Three different atoms in a one-dimensional trap

Atoms A, B and C of masses 3, 1 and 6 move on a continuous line, each in a harmonic trap with ħ = ω = 1. Pairs repel by gδ(x − x′), with g(AB) = 3, g(AC) = 1 and g(BC) = 0.5. E is the second level of odd parity of the internal motion, without the centre of mass's ½.

Bounds are rounded outwards (lower ones down, upper ones up). Gaps come from the printed numbers.

In mass-scaled coordinates this is a plane oscillator, where a pair of reduced mass μ makes a δ line of strength γ = g√μ: 3√(3/4) = 2.5981 for AB, 1√2 = 1.4142 for AC and 0.5√(6/7) = 0.46291 for BC. Each ordering fills a wedge of angle φ, with cos²φ = (3/4) × 2/3² = 1/6 (65.905°) for BAC, cos²φ = (3/4) × (6/7)/1² = 9/14 (36.699°) for ABC and cos²φ = 2 × (6/7)/6² = 1/21 (77.396°) for ACB. Free levels are 2, 2, 4, 4, 4, 4, 6, 6, …, and hard cores on all three pairs give 1 + 180°/65.905° in BAC, so 2 ≤ E ≤ 3.732.

In the free states with (1, 0) and (0, 1) quanta along and across AB, √π V = 2.5981 × [[1, 0], [0, 0]] + 1.4142 × [[1/6, 0.3727], [0.3727, 5/6]] + 0.46291 × [[9/14, −0.4792], [−0.4792, 5/14]] ≈ [[3.131, 0.305], [0.305, 1.344]], with eigenvalues 1.293 and 3.182, so first order estimates 2 + 3.182/√π = 3.795, beyond even the hard-core value.

Weinstein weakens each line by letting it act on only n Hermite modes. With G their free resolvent, each negative eigenvalue of 1/γ + G(ε) is a level lifted above ε. Take ε = 2.95 and the mode x exp(−x²/2), which leaves 1.45 for the motion across. On one line G = Γ(−0.475)/2Γ(0.025) = −0.0451. Between lines whose directions differ by θ, √π G = Σⱼ C(2j, j) 4⁻ʲ cos²ʲ⁻¹θ (cos²θ − 2j sin²θ)/(2j + 2 − ε):
AB and AC, θ = 65.905°: √(1/6) × [−1/0.95 − (3/4)/1.05 − (19/96)/3.05 − (145/3456)/5.05 − 0.00823/7.05 + …], so the whole series gives G = −0.4241
AB and BC, θ = 36.699°: √(9/14) × [−1/0.95 − (1/28)/1.05 − (297/1568)/3.05 − (1215/6272)/5.05 − 0.161/7.05 + …], so G = −0.5629
AC and BC, θ = 180° − 77.396°: −√(1/21) × [−1/0.95 − (13/14)/1.05 − (79/1176)/3.05 − (85/21168)/5.05 − 0.000224/7.05 + …], so G = 0.2413.
On AB, AC and BC, 1/γ + G = [[0.3849 − 0.0451, −0.4241, −0.5629], [−0.4241, 0.7071 − 0.0451, 0.2413], [−0.5629, 0.2413, 2.1602 − 0.0451]], with eigenvalues −0.010, 0.774 and 2.35. Of two free levels under 2.95, one can stay, so E ≥ 2.95. At 3.01, [[0.394, −0.420, −0.537], [−0.420, 0.716, 0.240], [−0.537, 0.240, 2.169]] lifts zero of two, too few.

Rayleigh–Ritz with polynomials in each wedge's polar coordinates gives upper bounds. Gaps are relative to the shift from 2, about 0.985.
n | trial functions | lower | upper | gap | time
1 | 6 | 2.95 | 3.24 | 29% | 0.12 s
2 | 18 | 2.9825 | 2.9869 | 0.45% | 0.14 s
4 | 60 | 2.98428 | 2.98454 | 0.026% | 0.17 s
8 | 126 | 2.984491 | 2.984525 | 0.0035% | 0.25 s
16 | 270 | 2.9845195 | 2.9845248 | 0.00054% | 0.50 s
32 | 432 | 2.98452389 | 2.98452477 | 8.9×10⁻⁵% | 1.3 s
So 2.98452389 ≤ E ≤ 2.98452477. Eight modes give 2.515 without AB (whose trial ⟨V⟩ is 0.280), 2.824 without AC (whose trial ⟨V⟩ is 0.163) and 2.921 without BC (whose trial ⟨V⟩ is 0.065).

The same methods enclose the other low levels of this symmetry.
level | free | bounds (lower at n = 8) | all cores hard
lowest | 2 | [2.473354, 2.473364] | 1 + 180°/77.396° ≈ 3.326 in ACB
third | 4 | [4.173748, 4.173751] | 3 + 180°/77.396° ≈ 5.326 in ACB
fourth | 4 | [4.416833, 4.416858] | 1 + 360°/77.396° ≈ 5.651 in ACB
fifth | 4 | [4.89580, 4.89591] | 3 + 180°/65.905° ≈ 5.731 in BAC
sixth | 4 | [4.942376, 4.942392] | 1 + 180°/36.699° ≈ 5.905 in ABC

Scaling all couplings:
g(AB), g(AC), g(BC) | lower at n = 16 | upper
0.3, 0.1, 0.05 | 2.1669159 | 2.1669161
1.5, 0.5, 0.25 | 2.6432178 | 2.6432197
6, 2, 1 | 3.3067703 | 3.3067791
30, 10, 5 | 3.6439580 | 3.6439676